Which orbitals need the T2′ condition

Example 1: nitrosyl chloride, in 6-31G

Nitrosyl chloride (ClNO, SMILES O=NCl). Its nuclei are fixed at these points, in Å:
O −0.306 −1.514 0
N 0.519 −0.694 0
Cl −0.07 0.999 0
We keep 18 electrons in 24 localized RHF/6-31G orbitals, and freeze 14 core electrons. Filled in Hartree–Fock: 1 = sp(O), 2 = p(O), 3 = σ(O–N), 4 = πz(O–N), 5 = sp(N), 6 = σ(N–Cl), 7 = s(Cl), 8 = pz(Cl), 9 = p(Cl). Empty: 10 = σ*(O–N), 11 = πz*(O–N), 12 = σ*(N–Cl). Outer (empty, and beyond the valence shells): 13–16 = s, px, py, pz on O; 17–20 = s, px, py, pz on N; 21–24 = s, px, py, pz on Cl.

H is the Hamiltonian in these orbitals, defined by its integrals rounded to doubles, and E₀ is its lowest singlet energy, in this finite basis and not the continuum. Energies are in millihartree, measured from the Hartree–Fock energy, rounded to −588.57430 hartree. Hartree–Fock means the solution that our iterations reach, which need not be the lowest. Bounds are proved, rounding errors included, and other numbers are only computed. The bounds are rounded outwards, and the windows between them come from the printed numbers, as do percentages. A solve can stop short of its optimum, usually by under 0.1 millihartree, so two solves of the same program can differ slightly.

A lower bound L comes from a semidefinite program that writes H − L as a sum of squares, plus terms that vanish at this electron number and spin. The P, Q and G conditions supply the squares O†O in which O is a sum of terms a_p a_q (P), of terms a†_p a†_q (Q), or of terms a†_p a_q and a constant (G). The T2′ condition supplies (C + u)†(C + u) + (C + v)(C + v)†, whose three-body parts cancel. Here C is a sum of cubic terms a†_p a_q a_r, and u and v are sums of single annihilators. We use the doublet part of T2′, in which C has spin ½ and is a sum of terms E_pq a_r, where E_pq = a†_p↑ a_q↑ + a†_p↓ a_q↓. The dual program minimizes the energy over one- and two-electron density matrices that give the vanishing terms a zero mean and no allowed square a negative one. No real state need have these relaxed density matrices. A square's mean is a quadratic form in its coefficients, so each condition says that this form's matrix has no negative eigenvalue. To write it, we normal-order the terms with respect to Hartree–Fock, and count distinct products of spin-orbital operators as orthonormal.

An upper bound comes from a trial state, for which we try two or more choices of orbitals and starting point, suggested by a rough solve with T2′, and keep the most promising. Apart from the bound, we compute the state's second-order perturbation correction, from a random sample of its terms if there are too many to sum.

A selected-CI trial state of about 2 million determinants in localized orbitals gives E₀ ≤ −318.8, and second-order perturbation theory would lower its energy by 1.6. P, Q and G give E₀ ≥ −407.8, so the window between the bounds is 89.0 wide.

The whole T2′ matrix has rows for 24³ = 13824 index triples pqr. It gives E₀ ≥ −324.0, a window of 5.2. To see which orbitals it needs, we now allow only the triples with all three indices in a set A, and let u and v range over all orbitals. Each round tries adding each group of orbitals to A, and also loosening the rule so that a triple needs one index fewer in A, and keeps the change that gains most per new triple. We stop once we have 94% of the whole matrix's gain or 70% of its triples, or when only one group is left. A group's change in occupation is the sum of |occupation − Hartree–Fock occupation| over its orbitals.
group | orbitals | change in occupation in the trial state | in the relaxed density matrices of P, Q and G
filled(O) | 1, 2 | 0.072 | 0.129
σ(O–N) | 3, 10 | 0.059 | 0.073
πz(O–N) | 4, 11 | 0.202 | 0.296
sp(N) | 5 | 0.038 | 0.080
σ(N–Cl) | 6, 12 | 0.167 | 0.230
filled(Cl) | 7–9 | 0.062 | 0.109
outer s(O) | 13 | 0.007 | 0.012
outer p(O) | 14–16 | 0.026 | 0.039
outer s(N) | 17 | 0.008 | 0.014
outer p(N) | 18–20 | 0.018 | 0.032
outer s(Cl) | 21 | 0.008 | 0.016
outer p(Cl) | 22–24 | 0.025 | 0.040

Before trying a change, we find the lowest and the fifth-lowest eigenvalue of the enlarged T2′ matrix at the present relaxed density matrices, in thousandths. A negative eigenvalue is a violation, and any above −0.05 is shown as 0. We also find the excess pair energy: how much lower the relaxed density matrices put the mean of H's double excitations ij → ab, from occupied to empty orbitals, than the trial state does. It counts the excitations whose four indices would contain an allowed triple for the first time. We leave it out where it is negligible for every change, and altogether if the relaxed one-electron density matrix, with either none or all of the triples, is far from the trial state's.

We start with πz(O–N) and σ(N–Cl), where the trial state changes the occupations most. That allows 4³ = 64 triples and gives E₀ ≥ −407.8, a window of 89.0.

Round 1, with A = {4, 6, 11, 12}.
change | new triples | lowest eigenvalue | fifth | excess pair energy
filled(O) | 152 | −4.0 | −0.5 | 6.0
σ(O–N) | 152 | −2.5 | −0.6 | 12.3
sp(N) | 61 | −3.3 | 0 | 7.3
filled(Cl) | 279 | −5.0 | −0.9 | 7.1
outer s(O) | 61 | −0.4 | 0 | 0.6
outer p(O) | 279 | −1.6 | 0 | 2.5
outer s(N) | 61 | −0.6 | 0 | 1.4
outer p(N) | 279 | −2.0 | 0 | 4.6
outer s(Cl) | 61 | −0.4 | 0 | 0.6
outer p(Cl) | 279 | −1.2 | 0 | 2.6
looser rule | 960 | −10.6 | −7.3 | 19.2
Gains (here and below, from the unrounded bounds), largest first: looser rule 3.0, σ(O–N) 0.17, filled(Cl) 0.11, filled(O) 0.08, sp(N) 0.05, outer p(N) 0.02, outer p(O) 0.01, outer p(Cl) 0.01, outer s(O) 0.00, outer s(N) 0.00, outer s(Cl) 0.00.
We loosen the rule to at least two indices in A, which allows 4³ + 3·4²·20 = 1024 triples and gives E₀ ≥ −404.8, a window of 86.0.

Round 2, with A = {4, 6, 11, 12}.
change | new triples | lowest eigenvalue | fifth | excess pair energy
filled(O) | 1136 | −8.9 | −6.4 | 17.4
σ(O–N) | 1136 | −10.5 | −6.1 | 18.3
sp(N) | 526 | −8.3 | −5.5 | 9.8
filled(Cl) | 1818 | −10.8 | −6.6 | 15.3
outer s(O) | 526 | −2.5 | −1.2 | 3.3
outer p(O) | 1818 | −6.2 | −3.9 | 10.5
outer s(N) | 526 | −3.8 | −1.6 | 4.0
outer p(N) | 1818 | −7.2 | −3.7 | 10.4
outer s(Cl) | 526 | −2.7 | −1.7 | 2.5
outer p(Cl) | 1818 | −6.0 | −4.0 | 6.7
looser rule | 4800 | −22.2 | −15.5 | 24.2
Gains, largest first: looser rule 36.4, filled(Cl) 12.6, σ(O–N) 11.6, filled(O) 8.8, outer p(N) 6.8, outer p(O) 6.6, sp(N) 6.3, outer p(Cl) 4.6, outer s(N) 2.2, outer s(Cl) 1.2, outer s(O) 1.0.
We add sp(N), which allows 5³ + 3·5²·19 = 1550 triples and gives E₀ ≥ −398.4, a window of 79.6.

Round 3, with A = {4–6, 11, 12}.
change | new triples | lowest eigenvalue | fifth | excess pair energy
filled(O) | 1292 | −9.3 | −5.9 | 17.7
σ(O–N) | 1292 | −8.9 | −6.3 | 16.8
filled(Cl) | 2034 | −10.8 | −7.0 | 15.4
outer s(O) | 610 | −2.6 | −1.5 | 3.2
outer p(O) | 2034 | −6.5 | −4.0 | 10.3
outer s(N) | 610 | −3.5 | −2.1 | 2.6
outer p(N) | 2034 | −6.0 | −3.6 | 8.0
outer s(Cl) | 610 | −3.0 | −2.0 | 2.6
outer p(Cl) | 2034 | −6.3 | −3.9 | 6.4
looser rule | 5415 | −18.2 | −14.9 | 21.3
Gains, largest first: looser rule 40.5, σ(O–N) 16.2, filled(Cl) 15.7, filled(O) 12.3, outer p(N) 9.0, outer p(O) 8.4, outer p(Cl) 5.9, outer s(N) 3.8, outer s(Cl) 1.9, outer s(O) 1.8.
We add σ(O–N), which allows 7³ + 3·7²·17 = 2842 triples and gives E₀ ≥ −382.2, a window of 63.4.

Round 4, with A = {3–6, 10–12}.
change | new triples | lowest eigenvalue | fifth | excess pair energy
filled(O) | 1532 | −8.8 | −6.3 | 15.4
filled(Cl) | 2358 | −10.6 | −6.6 | 14.6
outer s(O) | 742 | −3.4 | −1.8 | 4.2
outer p(O) | 2358 | −6.6 | −4.0 | 8.7
outer s(N) | 742 | −3.3 | −1.6 | 1.9
outer p(N) | 2358 | −5.1 | −2.9 | 5.3
outer s(Cl) | 742 | −2.9 | −1.9 | 2.4
outer p(Cl) | 2358 | −6.2 | −3.8 | 6.3
looser rule | 6069 | −14.9 | −11.5 | 16.1
Gains, largest first: looser rule 39.0, filled(O) 21.0, filled(Cl) 17.9, outer p(O) 13.8, outer p(N) 10.5, outer p(Cl) 7.0, outer s(N) 5.2, outer s(O) 4.3, outer s(Cl) 2.4.
We add filled(O), which allows 9³ + 3·9²·15 = 4374 triples and gives E₀ ≥ −361.2, a window of 42.4.

Round 5, with A = {1–6, 10–12}.
change | new triples | lowest eigenvalue | fifth | excess pair energy
filled(Cl) | 2538 | −9.8 | −7.0 | 14.9
outer s(O) | 826 | −2.4 | −0.8 | 0.5
outer p(O) | 2538 | −3.5 | −2.0 | 1.4
outer s(N) | 826 | −2.8 | −1.2 | 1.2
outer p(N) | 2538 | −4.0 | −2.4 | 3.1
outer s(Cl) | 826 | −2.9 | −2.1 | 2.4
outer p(Cl) | 2538 | −6.0 | −3.9 | 5.7
looser rule | 6075 | −10.9 | −8.3 | 7.8
Gains, largest first: looser rule 28.4, filled(Cl) 20.2, outer p(O) 9.6, outer p(N) 9.2, outer p(Cl) 7.5, outer s(N) 4.8, outer s(O) 4.6, outer s(Cl) 2.7.
We add filled(Cl), which allows 12³ + 3·12²·12 = 6912 triples and gives E₀ ≥ −341.1, a window of 22.3.

Round 6, with A = {1–12}.
change | new triples | lowest eigenvalue | fifth
outer s(O) | 862 | −2.2 | −0.7
outer p(O) | 2538 | −3.1 | −1.4
outer s(N) | 862 | −2.3 | −0.8
outer p(N) | 2538 | −3.1 | −1.3
outer s(Cl) | 862 | −2.2 | −0.8
outer p(Cl) | 2538 | −2.8 | −1.7
looser rule | 5184 | −4.4 | −3.5
Gains, largest first: looser rule 16.8, outer p(O) 7.6, outer p(N) 6.5, outer p(Cl) 4.9, outer s(O) 3.9, outer s(N) 3.8, outer s(Cl) 2.9.
We add outer s(O), which allows 13³ + 3·13²·11 = 7774 triples and gives E₀ ≥ −337.1, a window of 18.3.

Round 7, with A = {1–13}.
change | new triples | lowest eigenvalue | fifth
outer p(O) | 2466 | −2.3 | −1.1
outer s(N) | 850 | −2.2 | −0.7
outer p(N) | 2466 | −2.9 | −1.1
outer s(Cl) | 850 | −2.2 | −0.7
outer p(Cl) | 2466 | −2.7 | −1.5
looser rule | 4719 | −3.8 | −2.5
Gains, largest first: looser rule 12.9, outer p(N) 5.7, outer p(O) 5.2, outer p(Cl) 4.6, outer s(N) 3.3, outer s(Cl) 2.7.
We add outer s(N), which allows 14³ + 3·14²·10 = 8624 triples and gives E₀ ≥ −333.8, a window of 15.0.

Round 8, with A = {1–13, 17}.
change | new triples | lowest eigenvalue | fifth
outer p(O) | 2358 | −2.0 | −1.0
outer p(N) | 2358 | −1.5 | −0.6
outer s(Cl) | 826 | −2.1 | −0.7
outer p(Cl) | 2358 | −2.6 | −1.3
looser rule | 4200 | −3.0 | −2.2
Gains, largest first: looser rule 9.6, outer p(O) 4.5, outer p(Cl) 4.2, outer p(N) 3.6, outer s(Cl) 2.5.
We add outer s(Cl), which allows 15³ + 3·15²·9 = 9450 triples and gives E₀ ≥ −331.3, a window of 12.5.

Round 9, with A = {1–13, 17, 21}.
change | new triples | lowest eigenvalue | fifth
outer p(O) | 2214 | −1.9 | −0.9
outer p(N) | 2214 | −1.4 | −0.6
outer p(Cl) | 2214 | −1.8 | −1.0
looser rule | 3645 | −2.6 | −1.8
Gains, largest first: looser rule 7.2, outer p(O) 4.2, outer p(N) 3.3, outer p(Cl) 3.1.
We loosen the rule to at least one index in A, which allows 24³ − 9³ = 13095 triples and gives E₀ ≥ −324.1, a window of 5.3.

So 95% of the triples gain 83.7 of the possible 83.8, or 100%.

Example 2: dihydroxycarbene, in 6-31G

The definitions and methods carry over from above, with every symbol now referring to this example.

Dihydroxycarbene (CH₂O₂, SMILES O[C]O, with its heavy atoms numbered from the left). Its nuclei are fixed at these points, in Å:
O1 0 −1.101 0.085
C 0 0 −0.585
O3 0 1.101 0.085
H4 0 −1.02 1.074
H5 0 1.02 1.074
We keep 18 electrons in 28 localized RHF/6-31G orbitals, and freeze 6 core electrons. Filled in Hartree–Fock: 1 = sp(O1), 2 = px(O1), 3 = σ(O1–C), 4 = σ(O1–H4), 5 = sp(C), 6 = σ(C–O3), 7 = sp(O3), 8 = px(O3), 9 = σ(O3–H5). Empty: 10 = σ*(O1–C), 11 = σ*(O1–H4), 12 = px(C), 13 = σ*(C–O3), 14 = σ*(O3–H5). Outer (empty, and beyond the valence shells): 15–18 = s, px, py, pz on O1; 19–22 = s, px, py, pz on C; 23–26 = s, px, py, pz on O3; 27 = s on H4; 28 = s on H5.

Energies are in millihartree, measured from the Hartree–Fock energy, rounded to −188.57331 hartree.

A selected-CI trial state of about 1 million determinants in localized orbitals gives E₀ ≤ −340.8, and second-order perturbation theory would lower its energy by 5.1. P, Q and G give E₀ ≥ −444.8, so the window between the bounds is 104.0 wide.

The whole T2′ matrix has rows for 28³ = 21952 index triples pqr. It gives E₀ ≥ −350.0, a window of 9.2. To see which orbitals it needs, we now allow only the triples with all three indices in a set A, and let u and v range over all orbitals. Where two tries are the same up to symmetry, we may solve just one.
group | orbitals | change in occupation in the trial state | in the relaxed density matrices of P, Q and G
filled(O1) | 1, 2 | 0.058 | 0.097
σ(O1–C) | 3, 10 | 0.053 | 0.076
σ(O1–H4) | 4, 11 | 0.063 | 0.099
sp(C) | 5 | 0.058 | 0.128
σ(C–O3) | 6, 13 | 0.053 | 0.076
filled(O3) | 7, 8 | 0.058 | 0.097
σ(O3–H5) | 9, 14 | 0.063 | 0.099
px(C) | 12 | 0.071 | 0.121
outer s | 15, 19, 23, 27, 28 | 0.022 | 0.043
outer p | 16–18, 20–22, 24–26 | 0.065 | 0.097

We start with px(C) and outer p, where the trial state changes the occupations most. That allows 10³ = 1000 triples and gives E₀ ≥ −444.8, a window of 104.0.

Round 1, with A = {12, 16–18, 20–22, 24–26}.
change | new triples | lowest eigenvalue | fifth | excess pair energy
filled(O1) | 728 | −1.6 | 0 | 12.5
σ(O1–C) | 728 | −0.5 | 0 | 12.9
σ(O1–H4) | 728 | 0 | 0 | 8.7
sp(C) | 331 | −0.3 | 0 | 5.3
σ(C–O3) | 728 | −0.5 | 0 | 12.9
filled(O3) | 728 | −1.6 | 0 | 12.5
σ(O3–H5) | 728 | 0 | 0 | 8.7
outer s | 2375 | −0.2 | 0 | 0.0
looser rule | 5400 | −4.1 | −1.2 | 21.7
Gains (here and below, from the unrounded bounds), largest first: looser rule 0.50, filled(O1) 0.04, filled(O3) 0.04, σ(O1–C) 0.00, σ(O1–H4) 0.00, sp(C) 0.00, σ(C–O3) 0.00, σ(O3–H5) 0.00, outer s 0.00.
We loosen the rule to at least two indices in A, which allows 10³ + 3·10²·18 = 6400 triples and gives E₀ ≥ −444.3, a window of 103.5.

Round 2, with A = {12, 16–18, 20–22, 24–26}.
change | new triples | lowest eigenvalue | fifth | excess pair energy
filled(O1) | 2240 | −9.3 | −5.8 | 21.5
σ(O1–C) | 2240 | −8.0 | −5.1 | 21.8
σ(O1–H4) | 2240 | −7.8 | −4.9 | 16.9
sp(C) | 1102 | −8.0 | −3.4 | 11.0
σ(C–O3) | 2240 | −8.0 | −5.1 | 21.8
filled(O3) | 2240 | −9.3 | −5.8 | 21.4
σ(O3–H5) | 2240 | −7.7 | −4.9 | 16.9
outer s | 5750 | −4.4 | −3.0 | 18.0
looser rule | 9720 | −21.2 | −11.3 | 46.6
Gains, largest first: looser rule 33.6, σ(O1–C) 8.2, σ(C–O3) 8.2, filled(O1) 8.0, filled(O3) 8.0, σ(O1–H4) 6.5, σ(O3–H5) 6.5, outer s 4.1, sp(C) 2.6.
We add σ(O1–C), which allows 12³ + 3·12²·16 = 8640 triples and gives E₀ ≥ −436.1, a window of 95.3.

Round 3, with A = {3, 10, 12, 16–18, 20–22, 24–26}.
change | new triples | lowest eigenvalue | fifth | excess pair energy
filled(O1) | 2336 | −9.1 | −5.6 | 14.8
σ(O1–H4) | 2336 | −11.3 | −7.5 | 16.3
sp(C) | 1162 | −8.9 | −5.8 | 11.0
σ(C–O3) | 2336 | −12.0 | −6.2 | 23.3
filled(O3) | 2336 | −9.7 | −6.1 | 20.1
σ(O3–H5) | 2336 | −10.9 | −6.8 | 17.4
outer s | 5810 | −5.6 | −3.4 | 17.7
looser rule | 9216 | −19.5 | −14.5 | 39.7
Gains, largest first: looser rule 46.1, σ(C–O3) 16.0, σ(O1–H4) 15.4, filled(O1) 12.9, filled(O3) 12.2, σ(O3–H5) 10.8, outer s 10.1, sp(C) 8.4.
We add sp(C), which allows 13³ + 3·13²·15 = 9802 triples and gives E₀ ≥ −427.7, a window of 86.9.

Round 4, with A = {3, 5, 10, 12, 16–18, 20–22, 24–26}.
change | new triples | lowest eigenvalue | fifth | excess pair energy
filled(O1) | 2348 | −8.6 | −5.9 | 13.1
σ(O1–H4) | 2348 | −10.7 | −6.9 | 14.4
σ(C–O3) | 2348 | −12.5 | −7.0 | 20.8
filled(O3) | 2348 | −9.5 | −6.2 | 17.7
σ(O3–H5) | 2348 | −11.3 | −7.0 | 15.5
outer s | 5750 | −4.9 | −3.8 | 15.6
looser rule | 8775 | −18.0 | −13.6 | 33.3
Gains, largest first: looser rule 45.8, σ(C–O3) 20.2, σ(O1–H4) 16.5, filled(O3) 14.5, filled(O1) 14.2, σ(O3–H5) 13.7, outer s 11.4.
We add σ(C–O3), which allows 15³ + 3·15²·13 = 12150 triples and gives E₀ ≥ −407.5, a window of 66.7.

Round 5, with A = {3, 5, 6, 10, 12, 13, 16–18, 20–22, 24–26}.
change | new triples | lowest eigenvalue | fifth | excess pair energy
filled(O1) | 2300 | −7.6 | −5.3 | 9.8
σ(O1–H4) | 2300 | −10.3 | −6.7 | 12.6
filled(O3) | 2300 | −7.6 | −5.3 | 9.8
σ(O3–H5) | 2300 | −10.3 | −6.7 | 12.6
outer s | 5450 | −4.7 | −3.4 | 13.5
looser rule | 7605 | −13.6 | −10.3 | 18.6
Gains, largest first: looser rule 39.1, σ(O1–H4) 17.2, σ(O3–H5) 17.2, filled(O1) 14.1, filled(O3) 14.1, outer s 13.6.
We add σ(O1–H4), which allows 17³ + 3·17²·11 = 14450 triples and gives E₀ ≥ −390.3, a window of 49.5.

Round 6, with A = {3–6, 10–13, 16–18, 20–22, 24–26}.
change | new triples | lowest eigenvalue | fifth | excess pair energy
filled(O1) | 2156 | −5.4 | −3.3 | 3.7
filled(O3) | 2156 | −7.1 | −4.7 | 8.8
σ(O3–H5) | 2156 | −9.9 | −6.2 | 11.1
outer s | 4910 | −4.4 | −3.2 | 9.7
looser rule | 6171 | −9.8 | −7.6 | 10.5
Gains, largest first: looser rule 29.8, σ(O3–H5) 17.1, outer s 13.8, filled(O3) 13.5, filled(O1) 12.6.
We add σ(O3–H5), which allows 19³ + 3·19²·9 = 16606 triples and gives E₀ ≥ −373.2, a window of 32.4.

So 76% of the triples gain 71.6 of the possible 94.8, or 76%.

Example 3: protonated hydrogen cyanide with its C–N–H4 angle at 155°, in 6-31G

The definitions and methods carry over from above, with every symbol now referring to this example.

Protonated hydrogen cyanide (CH₂N⁺, SMILES C#[NH+]), with its C–N–H4 angle set to 155°. Its nuclei are fixed at these points, in Å:
C −0.378 0.459 0
N 0.299 −0.449 0
H3 −1.02 1.321 0
H4 1.193 −0.931 0
We keep 10 electrons in 20 localized RHF/6-31G orbitals, and freeze 4 core electrons. Filled in Hartree–Fock: 1 = σ(C–N), 2 = π(C–N), 3 = πz(C–N), 4 = σ(C–H3), 5 = σ(N–H4). Empty: 6 = σ*(C–N), 7 = π*(C–N), 8 = πz*(C–N), 9 = σ*(C–H3), 10 = σ*(N–H4). Outer (empty, and beyond the valence shells): 11–14 = s, px, py, pz on C; 15–18 = s, px, py, pz on N; 19 = s on H3; 20 = s on H4.

Energies are in millihartree, measured from the Hartree–Fock energy, rounded to −93.11041 hartree.

A selected-CI trial state of about 1 million determinants in natural orbitals gives E₀ ≤ −221.1, and second-order perturbation theory would lower its energy by 0.06. P, Q and G give E₀ ≥ −264.0, so the window between the bounds is 42.9 wide.

The whole T2′ matrix has rows for 20³ = 8000 index triples pqr. It gives E₀ ≥ −222.7, a window of 1.6. To see which orbitals it needs, we now allow only the triples with all three indices in a set A, and let u and v range over all orbitals.
group | orbitals | change in occupation in the trial state | in the relaxed density matrices of P, Q and G
σ(C–N) | 1, 6 | 0.038 | 0.048
π(C–N) | 2, 7 | 0.149 | 0.184
πz(C–N) | 3, 8 | 0.146 | 0.179
σ(C–H3) | 4, 9 | 0.048 | 0.067
σ(N–H4) | 5, 10 | 0.047 | 0.063
outer s(C) | 11 | 0.003 | 0.004
outer p(C) | 12–14 | 0.008 | 0.011
outer s(N) | 15 | 0.003 | 0.004
outer p(N) | 16–18 | 0.014 | 0.018
outer(H3) | 19 | 0.002 | 0.002
outer(H4) | 20 | 0.002 | 0.002

We start with π(C–N) and πz(C–N), where the trial state changes the occupations most. That allows 4³ = 64 triples and gives E₀ ≥ −263.7, a window of 42.6.

Round 1, with A = {2, 3, 7, 8}.
change | new triples | lowest eigenvalue | fifth | excess pair energy
σ(C–N) | 152 | −3.2 | −1.9 | 13.4
σ(C–H3) | 152 | −6.3 | −4.1 | 9.5
σ(N–H4) | 152 | −2.7 | −2.1 | 10.3
outer s(C) | 61 | −0.2 | 0 | 0.3
outer p(C) | 279 | −1.1 | −0.5 | 0.7
outer s(N) | 61 | −0.2 | 0 | 0.8
outer p(N) | 279 | −2.4 | −1.5 | 1.7
outer(H3) | 61 | 0 | 0 | 0.1
outer(H4) | 61 | −0.1 | 0 | 0.4
looser rule | 768 | −9.6 | −7.0 | 18.8
Gains (here and below, from the unrounded bounds), largest first: looser rule 4.0, σ(C–H3) 1.0, σ(C–N) 0.71, σ(N–H4) 0.63, outer p(N) 0.35, outer p(C) 0.12, outer s(C) 0.01, outer s(N) 0.01, outer(H4) 0.01, outer(H3) 0.00.
We add σ(C–H3), which allows 6³ = 216 triples and gives E₀ ≥ −262.7, a window of 41.6.

Round 2, with A = {2–4, 7–9}.
change | new triples | lowest eigenvalue | fifth | excess pair energy
σ(C–N) | 296 | −8.5 | −5.5 | 12.5
σ(N–H4) | 296 | −7.1 | −4.6 | 10.1
outer s(C) | 127 | −0.7 | −0.3 | 0.9
outer p(C) | 513 | −1.8 | −1.0 | 2.0
outer s(N) | 127 | −0.6 | −0.2 | 0.8
outer p(N) | 513 | −2.0 | −1.8 | 1.8
outer(H3) | 127 | −0.6 | −0.2 | 0.5
outer(H4) | 127 | −0.2 | −0.1 | 0.4
looser rule | 1512 | −11.6 | −7.1 | 14.8
Gains, largest first: looser rule 10.7, σ(C–N) 5.0, σ(N–H4) 2.0, outer p(C) 0.82, outer p(N) 0.76, outer s(C) 0.24, outer(H3) 0.21, outer s(N) 0.11, outer(H4) 0.04.
We add σ(C–N), which allows 8³ = 512 triples and gives E₀ ≥ −257.7, a window of 36.6.

Round 3, with A = {1–4, 6–9}.
change | new triples | lowest eigenvalue | fifth | excess pair energy
σ(N–H4) | 488 | −10.6 | −7.9 | 8.1
outer s(C) | 217 | −1.3 | −0.6 | 1.7
outer p(C) | 819 | −2.4 | −1.2 | 3.2
outer s(N) | 217 | −0.8 | −0.5 | 1.8
outer p(N) | 819 | −2.8 | −1.8 | 3.5
outer(H3) | 217 | −1.2 | −0.3 | 0.4
outer(H4) | 217 | −0.5 | −0.2 | 0.4
looser rule | 2304 | −11.0 | −7.3 | 9.8
Gains, largest first: looser rule 18.1, σ(N–H4) 9.0, outer p(N) 2.9, outer p(C) 2.5, outer s(C) 1.1, outer(H3) 0.74, outer s(N) 0.59, outer(H4) 0.27.
We add σ(N–H4), which allows 10³ = 1000 triples and gives E₀ ≥ −248.7, a window of 27.6.

Round 4, with A = {1–10}.
change | new triples | lowest eigenvalue | fifth | excess pair energy
outer s(C) | 331 | −1.3 | −0.7 | 1.7
outer p(C) | 1197 | −2.5 | −1.5 | 2.8
outer s(N) | 331 | −1.4 | −0.7 | 2.8
outer p(N) | 1197 | −3.4 | −2.4 | 4.4
outer(H3) | 331 | −1.2 | −0.3 | 0.4
outer(H4) | 331 | −1.1 | −0.5 | 0.8
looser rule | 3000 | −6.4 | −4.8 | 8.7
Gains, largest first: looser rule 22.6, outer p(N) 7.6, outer p(C) 4.6, outer s(N) 2.1, outer s(C) 1.9, outer(H4) 1.2, outer(H3) 0.93.
We loosen the rule to at least two indices in A, which allows 10³ + 3·10²·10 = 4000 triples and gives E₀ ≥ −226.1, a window of 5.0.

Round 5, with A = {1–10}.
change | new triples | lowest eigenvalue | fifth
outer s(C) | 598 | −0.7 | −0.2
outer p(C) | 1746 | −0.8 | −0.3
outer s(N) | 598 | −0.6 | −0.2
outer p(N) | 1746 | −0.9 | −0.4
outer(H3) | 598 | −0.6 | −0.1
outer(H4) | 598 | −0.5 | −0.1
looser rule | 3000 | −1.3 | −0.7
Gains, largest first: looser rule 3.3, outer p(N) 1.8, outer p(C) 1.6, outer s(N) 1.0, outer s(C) 0.95, outer(H3) 0.52, outer(H4) 0.51.
We add outer s(N), which allows 11³ + 3·11²·9 = 4598 triples and gives E₀ ≥ −225.1, a window of 4.0.

So 57% of the triples gain 38.9 of the possible 41.3, or 94%.